Two-electron density-matrix bounds for F₂⁺ at 2.2 Å, (13e, 8o)

The bond is stretched from 1.28 to 2.2 Å. H is the Coulomb Hamiltonian of 13 electrons in the 8 natural orbitals of a ²B₁u CASSCF/cc-pVTZ solution, with 2 inner orbitals (1 ag, 1 b₁u) kept full. This finite model is defined by its integrals in double precision, and its lower bounds say nothing about the continuum.

Orbitals (D2h labels; main atomic weights):
1 (ag), 2 (b₁u): mainly s (σ); F 2s 100%
3 (b₃u): π; F 2p 99%
4 (b₂g): π*; F 2p 100%
5 (ag): σ; F 2p 100%
6 (b₂u): π; F 2p 99%
7 (b₁u): σ*; F 2p 100%
8 (b₃g): π*; F 2p 99%

The determinant Φ with occupations |22222210⟩ and unpaired spins up lies at −197.8253 hartree. E is H's lowest doublet eigenvalue, in millihartree (mEh) from there, and −E will be called the correlation energy. How closely does each positivity condition bound E, and what does it forbid?

Energy bounds are rounded outwards (lower ones down, upper ones up). The gaps and percentages that follow come from the printed numbers, and are rounded down where marked ≥.

⟨H⟩ is linear in the one- and two-electron density matrices (the moments), so its minimum under conditions that every state obeys is a lower bound, here certified in interval arithmetic. The minimizing moments are called the optimum. With annihilators a, occupations n = a†a and their total N, ⟨B†B⟩ ≥ 0 for any linear combination B of monomials aa (D), a†a† (Q) or a†a (G). For aaa (T1) or a†aa (T2), the three-electron terms cancel in ⟨B†B + BB†⟩ ≥ 0. With S_z = S = 1/2, the sum rules are ⟨X(N↑ − 7)⟩ = ⟨X(N↓ − 6)⟩ = ⟨XS₊⟩ = 0 for X = 1 or a†a. They fix 21 ↑↑, 42 ↑↓ and 15 ↓↓ electron pairs, and 0, 2 and 1 hole pairs. The 480 distinct moments fill blocks of these sizes.
operators | Ag | B₁g | B₂g | B₃g | Au | B₁u | B₂u | B₃u
D, Q, ΔS_z = 0 | 12 | 4 | 8 | 8 | 4 | 12 | 8 | 8
D, Q, ΔS_z = ±1 | 2 | 2 | 4 | 4 | 2 | 6 | 4 | 4
G, ΔS_z = 0 | 24 | 8 | 16 | 16 | 8 | 24 | 16 | 16
G, ΔS_z = ±1 | 12 | 4 | 8 | 8 | 4 | 12 | 8 | 8
T1, ΔS_z = ±1/2 | 32 | 24 | 28 | 28 | 24 | 32 | 28 | 28
T1, ΔS_z = ±3/2 | 6 | 8 | 7 | 7 | 8 | 6 | 7 | 7
T2, ΔS_z = ±1/2 | 112 | 72 | 92 | 92 | 72 | 112 | 92 | 92
T2, ΔS_z = ±3/2 | 32 | 24 | 28 | 28 | 24 | 32 | 28 | 28

H couples Φ by V = 381 mEh to a function with occupations |22222012⟩ that lies Δ = 39 above it, so those two alone reach about Δ/2 − √(V² + Δ²/4) = −362. Full CI (26 ²B₁u functions) gives a state Ψ with the leading weights |22222210⟩ 0.522, |22222012⟩ 0.409, |22221121⟩ 0.068, |22202212⟩ 0.00060 and occupations 2.000, 2.000, 2.000, 1.999, 1.932, 1.114, 1.068, 0.888. With such a weight, Φ may lie well above the Hartree–Fock determinant, which would make relative gaps look smaller. Another doublet lies only about 5.8 mEh higher, so an optimum may resemble a mixture of states more than Ψ. Ψ proves E ≤ −374.7 and is numerically exact, so a lower bound's gap to that is its own slack. Among cheaper upper bounds, CISD (15 functions) gives −374.6, with excitations counted by orbital occupations.

In the ladder, Pauli caps each spin orbital at one electron. An eigenvalue is the least value of a condition's mean square over B with coefficients of norm 1, and the last column has those below −10⁻⁵ of the next two conditions, at each optimum.
conditions | E ≥ | gap | gap over −E | seconds | eigenvalues
D | −29346 | 28971.3 | 7732% | 0.1 | Q −5.5, G −36
D+Pauli | −23000 | 22625.3 | 6038% | 0.1 | Q −1.0, G −10
DQ | −930 | 555.3 | 148% | 0.2 | G −0.41, T1 −0.37
DG | −722 | 347.3 | 93% | 0.2 | Q −0.31, T1 −0.0057
DQG | −478.9 | 104.2 | 28% | 0.3 | T1 −0.035, T2 −0.070
DQG+T1 | −478.7 | 104.0 | 28% | 0.6 | T2 −0.071
DQG+T2 | −477.2 | 102.5 | 27% | 3.6 | –
DQG+T1+T2 | −477.2 | 102.5 | 27% | 3.6 | –

D alone lets orbital 2 [mainly s (σ)] hold 6.37 electrons, and Pauli closes 22% of the D gap.

The D+Pauli optimum violates Q, for example on orbitals 3 [π] and 8 [π*]. For B = a†₃↑a†₈↑, B†B = (1−n₃↑)(1−n₈↑) = 1 − n₃↑ − n₈↑ + n₃↑n₈↑ has the rounded mean 0.000 in Ψ, but −1.000 in that optimum. In all, Q closes 98% of the D+Pauli gap. Imposing this inequality alone gains next to nothing. All of Q on these 2 orbitals gives E ≥ −22965, or 0.2% of the gain from Q.

The DQ optimum violates G, for example on orbitals 3 [π], 4 [π*], 6 [π] and 8 [π*]. Take B₁ = a†₃↑a₆↑ and B₂ = a†₄↓a₈↓.
rounded mean of | Ψ | DQ
B₁†B₁ = (1−n₃↑)n₆↑ = n₆↑ − n₃↑n₆↑ | 0.000 | 0.133
B₂†B₂ = (1−n₄↓)n₈↓ = n₈↓ − n₄↓n₈↓ | 0.001 | 0.004
B₁†B₂ = a†₆↑a₃↑a†₄↓a₈↓ = −a†₄↓a†₆↑a₈↓a₃↑ | 0.000 | −0.209
In the last column the cross term's size exceeds the Cauchy–Schwarz limit √(0.133×0.004) = 0.023. For B = B₁ + B₂, ⟨B†B⟩ = 0.133 + 0.004 − 2×0.209 = −0.281, against 0.001 in Ψ. In all, G closes 81% of the DQ gap. Imposing this 2×2 block alone gains next to nothing. All of G on these 4 orbitals gives E ≥ −921, or 2.0% of the gain from G.

The DG optimum violates Q, for example on orbitals 6 [π] and 8 [π*]. For B = a†₆↓a†₈↑, B†B = (1−n₆↓)(1−n₈↑) = 1 − n₆↓ − n₈↑ + n₆↓n₈↑ has the mean 0.006 in Ψ, but −0.118 in that optimum. In all, Q closes 70% of the DG gap. Imposing this inequality alone gains next to nothing. All of Q on these 2 orbitals gives E ≥ −691, or 13% of the gain from Q.

The DQG optimum violates T1, for example on orbitals 5 [σ], 6 [π], 7 [σ*] and 8 [π*]. Take B₁ = a₈↓a₅↓a₅↑ and B₂ = a₇↓a₆↑a₅↓ (braces are anticommutators).
rounded mean of | Ψ | DQG
{B₁†, B₁} = n₅↑n₅↓n₈↓ + (1−n₅↑)(1−n₅↓)(1−n₈↓) = 1 − n₅↑ − n₅↓ − n₈↓ + n₅↑n₅↓ + n₅↑n₈↓ + n₅↓n₈↓ | 0.410 | 0.248
{B₂†, B₂} = n₅↓n₆↑n₇↓ + (1−n₅↓)(1−n₆↑)(1−n₇↓) | 0.044 | 0.062
{B₁†, B₂} = −[n₅↓ + (1−n₅↓)]a†₅↑a†₈↓a₇↓a₆↑ = −a†₅↑a†₈↓a₇↓a₆↑ | −0.135 | −0.153
For B = B₁ + 2B₂, the last column gives ⟨B†B + BB†⟩ = 0.248 + 4×0.062 − 4×0.153 = −0.116, against 0.046 in Ψ. In all, T1 closes 0.2% of the DQG gap. Imposing this 2×2 block alone gains next to nothing. All of T1 on these 4 orbitals gives E ≥ −478.7, or 100% of the gain from T1.

The DQG optimum violates T2, for example on orbitals 5 [σ], 6 [π], 7 [σ*] and 8 [π*]. Take B₁ = a†₆↑a₈↓a₅↓ and B₂ = a†₅↑a₇↓a₅↓.
rounded mean of | Ψ | DQG
{B₁†, B₁} = n₅↓(1−n₆↑)n₈↓ + (1−n₅↓)n₆↑(1−n₈↓) = n₆↑ − n₅↓n₆↑ + n₅↓n₈↓ − n₆↑n₈↓ | 0.409 | 0.256
{B₂†, B₂} = (1−n₅↑)n₅↓n₇↓ + n₅↑(1−n₅↓)(1−n₇↓) | 0.044 | 0.039
{B₁†, B₂} = −[n₅↓ + (1−n₅↓)]a†₅↑a†₈↓a₇↓a₆↑ = −a†₅↑a†₈↓a₇↓a₆↑ | −0.135 | −0.153
For B = B₁ + 2B₂, the last column gives ⟨B†B + BB†⟩ = 0.256 + 4×0.039 − 4×0.153 = −0.200, against 0.045 in Ψ. In all, T2 closes 1.6% of the DQG gap. Imposing this 2×2 block alone gives E ≥ −478.6, or 18% of the gain from T2. All of T2 on these 4 orbitals gives E ≥ −478.0, or 53% of that gain.

T2 closes 1.4% of the DQG+T1 gap. Its eigenvalue −0.071 at that optimum belongs to B = 0.48 a†₅↑a₇↑a₆↑ + 0.43 a†₇↓a₈↓a₇↑ − 0.33 a†₆↓a₈↓a₆↑ − 0.29 n₇↓a₈↑ + 0.28 n₆↑a₈↑ + …

The optima's moments, here and above, are uncertified. In this selection, n with no arrow counts both spins, and S is an orbital's spin.
rounded mean of | Ψ | DQG+T1+T2 | DQG+T1 | DQG | DQ
n₁, n₂ | 2.000 | 1.999 | 1.999 | 1.999 | 2.000
n₃ | 2.000 | 1.889 | 1.937 | 1.976 | 1.509
n₄ | 1.999 | 1.869 | 1.919 | 1.968 | 1.492
n₅ | 1.932 | 1.513 | 1.487 | 1.456 | 1.999
n₆ | 1.114 | 1.289 | 1.323 | 1.322 | 1.014
n₇ | 1.068 | 1.252 | 1.189 | 1.135 | 1.999
n₈ | 0.888 | 1.190 | 1.146 | 1.144 | 0.987
a†₈↑a†₈↓a₆↓a₆↑ | −0.462 | −0.242 | −0.215 | −0.227 | −0.311
a†₈↑a†₈↓a₄↓a₄↑ | −0.018 | 0.008 | −0.003 | −0.009 | −0.060
a†₆↑a†₆↓a₄↓a₄↑ | 0.016 | −0.008 | 0.006 | 0.011 | 0.059
S₅·S₆ | −0.043 | −0.012 | −0.032 | −0.019 | 0.000
S₅·S₈ | −0.024 | −0.024 | −0.042 | −0.040 | 0.000

So −477.2 ≤ E ≤ −374.7. CISD provably holds at least 374.6/478.9 ≥ 78.2% of the correlation energy by DQG, and 374.6/477.2 ≥ 78.4% by DQG+T1+T2.